A particle in an octomino

A · · B
C D E F
G · H ·

A to H are unit squares. Bound the lowest eigenvalue λ of the continuum −∇² in the lettered region, with ψ = 0 on its walls. How much does λ rise when one square is removed?

Bounds, including those on each rise, are rounded outwards (lower ones down, upper ones up). Gaps and rises come from the printed bounds.

Enlarging the region lowers λ, so the enclosing 4×3 box gives λ ≥ π²(1/16 + 1/9) ≥ 1.713. Rounding it into a disc of the same area 8 also lowers it (Faber–Krahn), so λ ≥ 2.4048²π/8 ≥ 2.271. Along a wall-to-wall chord of length ℓ, the kinetic energy is at least π²/ℓ² per unit probability. Summed over the axis-parallel chords through a point, 1/ℓ² is 1/16 + 1/9 = 25/144 in C; 1/16 + 1/4 = 5/16 in E and F; 1/16 + 1 = 17/16 in D; 1/9 + 1 = 10/9 in A and G; 1/4 + 1 = 5/4 in B and H. So λ ≥ 25π²/144 ≥ 1.713.

The inscribed 4×1 rectangle CDEF gives λ ≤ 17π²/16 ≤ 10.49. A better trial state mixes the normalized ground states of four rectangles, each extended by zero: u₁ on CDEF (4×1, level 10.49), u₂ on ACG (1×3, level 10.97), u₃ on BF (1×2, level 12.34) and u₄ on EH (1×2, level 12.34). Where they overlap, (∫uᵢuⱼ, ∫∇uᵢ·∇uⱼ) is (0.171, 0.295) for u₁u₂; (0.144, 0.445) for u₁u₃; (0.347, 1.08) for u₁u₄. These are rounded to the safe side, and ψ = 10u₁ + 5u₂ + 2u₃ + 5u₄ has ∫ψ² ≥ 211.56 and ∫|∇ψ|² ≤ 1836.41, so λ ≤ 8.681.

Hersch's method gives each shared edge its own number p, and adds p∫ψ² over that edge to the energy on one side and −p∫ψ² on the other, which changes nothing in total. Each square then separates into intervals with these Robin coefficients at their ends (∞ at walls), and λ is at least the lowest square's level. The table gives each interval's two coefficients and its ground state, with rounded constants and coordinates measured within the square, and adds up the exact levels, each rounded down.

square | x ends: ground state | y ends: ground state | level ≥
A | (∞, ∞): sin(πx) | (−1.9, ∞): sinh(1.80(1−y)) | 9.86 − 3.24 = 6.62
B | (∞, ∞): sin(πx) | (−1.9, ∞): sinh(1.80(1−y)) | 9.86 − 3.24 = 6.62
C | (∞, 0.8): sin(1.96x) | (1.9, 1.9): cos(1.69y − 0.84) | 3.83 + 2.85 = 6.68
D | (−0.8, −1.5): cosh(1.76x − 0.49) | (∞, ∞): sin(πy) | −3.10 + 9.86 = 6.76
E | (1.5, 0.4): cos(1.21x − 0.89) | (1.9, ∞): sin(2.27(1−y)) | 1.46 + 5.14 = 6.60
F | (−0.4, ∞): sin(1.26(1−x)) | (∞, 1.9): sin(2.27y) | 1.59 + 5.14 = 6.73
G | (∞, ∞): sin(πx) | (∞, −1.9): sinh(1.80y) | 9.86 − 3.24 = 6.62
H | (∞, ∞): sin(πx) | (∞, −1.9): sinh(1.80y) | 9.86 − 3.24 = 6.62

Hence λ ≥ 6.60, set by E. Subdividing tightens this. Each row below uses the optimal p on its grid for the lower bound, and Rayleigh–Ritz with piecewise biquadratic functions for the upper one. Graded parts grow as 1:3:5:… from both ends.

parts per side | numbers p | functions | lower | upper | gap/upper | time
1 | 7 | 15 | 6.66 | 7.87 | 15% | 7 ms
2 equal | 46 | 93 | 6.96 | 7.74 | 10% | 10 ms
4 equal | 220 | 441 | 7.28 | 7.66 | 5.0% | 30 ms
8 equal | 952 | 1905 | 7.46 | 7.64 | 2.4% | 0.1 s
8 graded | 952 | 1905 | 7.537 | 7.617 | 1.1% | 0.1 s
16 graded | 3952 | 7905 | 7.591 | 7.615 | 0.32% | 0.5 s

The certificate's 6.60 closes 81% of the gap between Faber–Krahn's 2.271 and the upper bound 7.615.

Removing a square can only raise λ. The same method encloses the new level, here for five of the squares, favouring the well-occupied ones, beside the (uncertified) probability that each held before. Rises are measured from [7.591, 7.615].

removed | probability | lower | upper | rise
B | 2.0% | 7.777 | 7.811 | 2.1% to 2.9%
C, which cuts off A and G | 14% | 7.729 | 7.771 | 1.4% to 2.4%
D, which cuts off ACG | 14% | 8.626 | 8.669 | 13% to 15%
E, which cuts off H and BF | 44% | 8.133 | 8.167 | 6.8% to 7.6%
F, which cuts off B | 14% | 7.974 | 8.008 | 4.7% to 5.5%